Lehmann's and Ritz's bounds from two functions for a particle on the 3-sphere

A particle on the unit 3-sphere has H = −∇² + V with V = 2 cos θ (ħ²/2m = 1), where θ is the angle from a pole. E₀ < E₁ < … are its levels among functions of θ alone. Enclose E₀ and E₁ with 2 × 2 matrices.

Bounds, including those on roots, are rounded outwards (lower ones down, upper ones up). Percentage gaps come from the rounded numbers as printed.

Here ∇²ψ = ψ″ + 2ψ′ cot θ, with weight sin²θ. With c = cos θ ∈ [−1, 1], V = 2c.

Without V, level n is n(n + 2). Since
  V + 2 = 2c + 2 = 2(c + 1) ≥ 0
min–max gives E₂ ≥ 8 − 2 = 6.

Put K = H − 6, and take χ₁ = 1 and χ₂ = c. Then Kχ₁ = 2c − 6 and Kχ₂ = 2c² − 3c. Averaging over the normalized measure, ⟨cⁿ⁺²⟩/⟨cⁿ⟩ = (n + 1)/(n + 4) and odd moments vanish, so ⟨c²⟩ = 1/4 and ⟨c⁴⟩ = 1/8. Then
  A₁₁ = (χ₁, Kχ₁) = ⟨2c − 6⟩ = −6
  A₁₂ = (χ₁, Kχ₂) = ⟨2c² − 3c⟩ = 1/2
  A₂₂ = (χ₂, Kχ₂) = ⟨2c³ − 3c²⟩ = −3/4
  B₁₁ = (Kχ₁, Kχ₁) = ⟨4c² − 24c + 36⟩ = 1 + 36 = 37
  B₁₂ = (Kχ₁, Kχ₂) = ⟨4c³ − 18c² + 18c⟩ = −9/2
  B₂₂ = (Kχ₂, Kχ₂) = ⟨4c⁴ − 12c³ + 9c²⟩ = 1/2 + 9/4 = 11/4
and the overlaps are S = [[1, 0], [0, 1/4]]. A is negative definite, with determinant 17/4.

Write E = 6 − s. Ritz's det(A + sS) = 0 is s² − 9s + 17 = 0, with roots of at least 6.3027 and 2.6972. Lehmann's det(B + sA) = 0 is 17s² − 159s + 326 = 0, with roots of at most 6.3175 and 3.0355. The latter is Ritz's method for 1/K on the vectors Kχ, and gives lower bounds on E₀ and E₁, since K has no third negative level.

So −0.3175 ≤ E₀ ≤ −0.3027 and 2.9645 ≤ E₁ ≤ 3.3028, gaps of 0.43% and 9.9% of the numerical spacing. The uncertified numerical values are −0.31328 and 3.11301.